Three proposed lower bounds for three attracting masses, 1, 2 and 2

In the 3D continuum (ħ = 1), three particles with masses 1, 2 and 2 have
H = p₁²/2 + p₂²/4 + p₃²/4 − 1/r₁₂ − 3/r₁₃ − 1/r₂₃.
E is the bottom of the spectrum at zero total momentum, with no exchange symmetry imposed.
Test these claims.
(a) Pair 13 has at least −3, and particle 2, with reduced mass 1.2, is bound best when the pair is one point, so E ≥ −3 − 1.2·2²/2.
(b) E is concave in the inverse masses and couplings, so they may be replaced by their means, 2/3 and 5/3. Hall and Post's bound then gives E ≥ −(9/8)·(5/3)²/(2/3).
(c) Replace each −g/r by its tangent in r², −3g/(2d) + gr²/(2d³), with g/d³ = 0.3mᵢmⱼ. All six modes then have frequency √1.5, so E ≥ 3√1.5 − 1.5·(0.6^(1/3) + 5.4^(1/3) + 1.2^(1/3)).

Final and intermediate bounds are rounded outwards (lower ones down, upper ones up) unless marked otherwise, with their coefficients rounded in the safe direction. Gaps come from the printed bounds.

1. A trial state. Any state's mean energy bounds E from above. Put r₁₂ = x + y, r₁₃ = x + z, r₂₃ = y + z, with volume r₁₂r₁₃r₂₃ dx dy dz. For the weight exp(−αx − βy − γz), let Π = αβγ. In units of 1/Π³, the overlap (the integral of 1) is 2(α + β + γ)(αβ + αγ + βγ) − 4Π, and the integral of 1/r₁₂ is 2α²β² + (α + β + γ)Π. By parts, ψ = e^(−F) has ⟨p²⟩ = ⟨∇²F⟩/2. Take ψ = exp(−r₁₂/2 − 3r₁₃/2 − r₂₃).
ψ² has (α, β, γ) = (4, 3, 5), Π = 60 and overlap 2·12·47 − 4·60 = 888. 1/r₁₂ gives 2·12² + 720 = 1008, 1/r₁₃ gives 2·20² + 720 = 1520 and 1/r₂₃ gives 2·15² + 720 = 1170.
Then p₁² gives (1/2)·1008 + (3/2)·1520 = 2784, p₂² gives (1/2)·1008 + 1170 = 1674 and p₃² gives (3/2)·1520 + 1170 = 3450. The kinetic energy is (1/2)·2784 + (1/4)·1674 + (1/4)·3450 = 2673 and the net attraction is 1008 + 3·1520 + 1170 = 6738.
Multiplying the exponents by λ gives ⟨H⟩ ≤ 3.0102λ² − 7.5878λ. At λ ≈ 1.260, E ≤ −7.5878²/(4·3.0102) ≤ −4.781.

2. A bound that holds. Each of these momenta is conjugate to its pair's separation, and is squared using p₁ + p₂ + p₃ = 0:
k₁₂ = p₁/3 − 2p₂/3, k₁₂² = p₁²/3 + 2p₂²/3 − 2p₃²/9
k₁₃ = 2p₁/3 − p₃/3, k₁₃² = 2p₁²/3 − 2p₂²/9 + p₃²/3
k₂₃ = 0.7p₂ − 0.3p₃, k₂₃² = −0.21p₁² + 0.7p₂² + 0.3p₃²
The kinetic energy is at least 0.301k₁₂² + 0.69k₁₃² + 0.289k₂₃², term by term:
p₁²: (1/3)·0.301 + (2/3)·0.69 − 0.21·0.289 ≤ 1/2
p₂²: (2/3)·0.301 − (2/9)·0.69 + 0.7·0.289 ≤ 1/4
p₃²: −(2/9)·0.301 + (1/3)·0.69 + 0.3·0.289 ≤ 1/4
As ak² − g/r ≥ −g²/(4a), E ≥ −(1/0.301 + 9/0.69 + 1/0.289)/4 ≥ −4.957.

3. The claims.
(a) comes to −5.4, and is sound. In Jacobi coordinates the kinetic energy has no cross term, and at fixed r₁₃ the outer part can be shared as 1 : 1 between two atoms.
(b) comes to −4.688 (rounded down), and is false: the trial state lies at least 0.093 below it. Concavity runs the other way: the symmetric system is the mean of the six relabellings of this one, so its energy is at least E.
(c) comes to −1.817 (rounded down), and is false: the trial state lies at least 2.964 below it. −1/r is concave in r², so its tangents lie above it, and the number is an upper bound.

Result: −4.957 ≤ E ≤ −4.781. Relative to the trial state's total binding, 4.781, the gaps are 3.7% (shared kinetic energy) and 12.9% (claim (a)).